Casimir inequalities for the spin-½ Heisenberg chain of linked isosceles triangles

Each cell n ∈ ℤ has spins aₙ, bₙ and cₙ of length ½ (ħ = 1), and

H = Σₙ [4 (aₙ·bₙ + bₙ·cₙ) + 2 aₙ·cₙ + cₙ·aₙ₊₁].

Bound the ground-state energy per cell, e, in exact rationals by adding angular momenta.

Bounds and percentage ranges are rounded outwards (lower ends down, upper ends up), but a fraction's decimal after ≈ is rounded to the nearest. The gap and percentages come from the printed bounds.

Averaged over n, let x = ⟨aₙ·bₙ + bₙ·cₙ⟩/2, y = ⟨aₙ·cₙ⟩ and z = ⟨cₙ·aₙ₊₁⟩, so that e = 8x + 2y + z. A block here is two groups of spins, with one coupling inside each and one between them. The pairs in a group of total length A add up to [A(A + 1) − Σs(s + 1)]/2, and groups of lengths A ≥ B have a scalar product in [−B(A + 1), AB]. A block's lowest level, averaged over its images under the lattice's symmetries, is a linear inequality on the means, and a linear program combines these.

Single bonds give x ≥ −3/4, y ≥ −3/4 and z ≥ −3/4, so e ≥ −6 − 3/2 − 3/4 = −33/4 = −8.25.

Blocks of three spins:
- b₁·(a₁ + c₁) ≥ −½×(1 + 1), so x ≥ −1/2 (the last optimum had −3/4).
- (a₁ + b₁ + c₁)² ≥ 3/4 (spin ½ or more) puts its three pairs' sum at or above (3/4 − 3×3/4)/2, so 2x + y ≥ −3/4 (was −9/4).
- c₁·(b₁ + a₂) ≥ −½×(1 + 1), so x + z ≥ −1 (was −3/2).
Then e = 3x + 2(2x + y) + (x + z) ≥ −3/2 − 3/2 − 1 = −4. An optimal point is x = −1/2, y = 1/4, z = −1/2. Such blocks of four, five or six gain nothing in x, y and z alone.

All two-group blocks of up to six among seven consecutive spins (ordered a₁, b₁, c₁, a₂, …), with 12 unknowns, stay at −4.

From above, take products of blocks in which two groups at full length are coupled to their least total spin. The projection theorem gives the moments, and a bond between blocks has their product. Periods of 1, 2 and 3 cells were searched.
- Single spins, repeated every two cells: point a₁, c₁, b₂ up and b₁, a₂, c₂ down. Then x = −1/4, y = 1/4 and z = −1/4, so e ≤ −7/4 = −1.75.
- Pairs, repeated every two cells: couple a₁ with b₁ to a singlet, so that ⟨a₁·b₁⟩ = −3/4; likewise c₁ with a₂; likewise b₂ with c₂. Then x = (−2×3/4 + 2×0)/4 = −3/8, y = 0 and z = (−3/4 + 0)/2 = −3/8, so e ≤ −27/8 = −3.375.
- Up to five spins, repeated every two cells: couple a₁ + c₁ (spin 1) with b₁ to total spin ½, pointing up, so that, for example, ⟨a₁·b₁⟩ = −1/2, ⟨aᶻ₁⟩ = 1/3 and ⟨bᶻ₁⟩ = −1/6; likewise a₂ + c₂ with b₂, pointing down. Then x = −1/2, y = 1/4 and z = −1/9, so e ≤ −65/18 ≈ −3.6111.

Numerically, weighted clusters of 13 spins certify e ≥ −3.776 (0.9 s for the best cluster tried), and a matrix-product state of bond dimension 32 certifies e ≤ −3.758 (2 s). The gap between the rational bounds −4 and −65/18 is 0.389, about 10% of |e| ≈ 3.758. By the numerical bounds, the rational lower bound's own error is 57 to 63% of that gap.

The matrix-product state has x = −0.4880, y = 0.2286 and z = −0.3115 (uncertified). Its excess over −4 is the sum of each inequality's slack times its multiplier:

inequality | slack | multiplier | product
x ≥ −1/2 | 0.0120 | 3 | 0.0360
2x + y ≥ −3/4 | 0.0026 | 2 | 0.0052
x + z ≥ −1 | 0.2005 | 1 | 0.2005

These products, from the rounded means, add up to 0.2417.

With coupling J on the z bonds, e = 8x + 2y + Jz. The inequalities above give:

J | optimal x, y, z | e ≥
0 to 4 | −1/2, 1/4, −1/2 | −7/2 − (1/2)J
4 to 16 | −1/4, −1/4, −3/4 | −5/2 − (3/4)J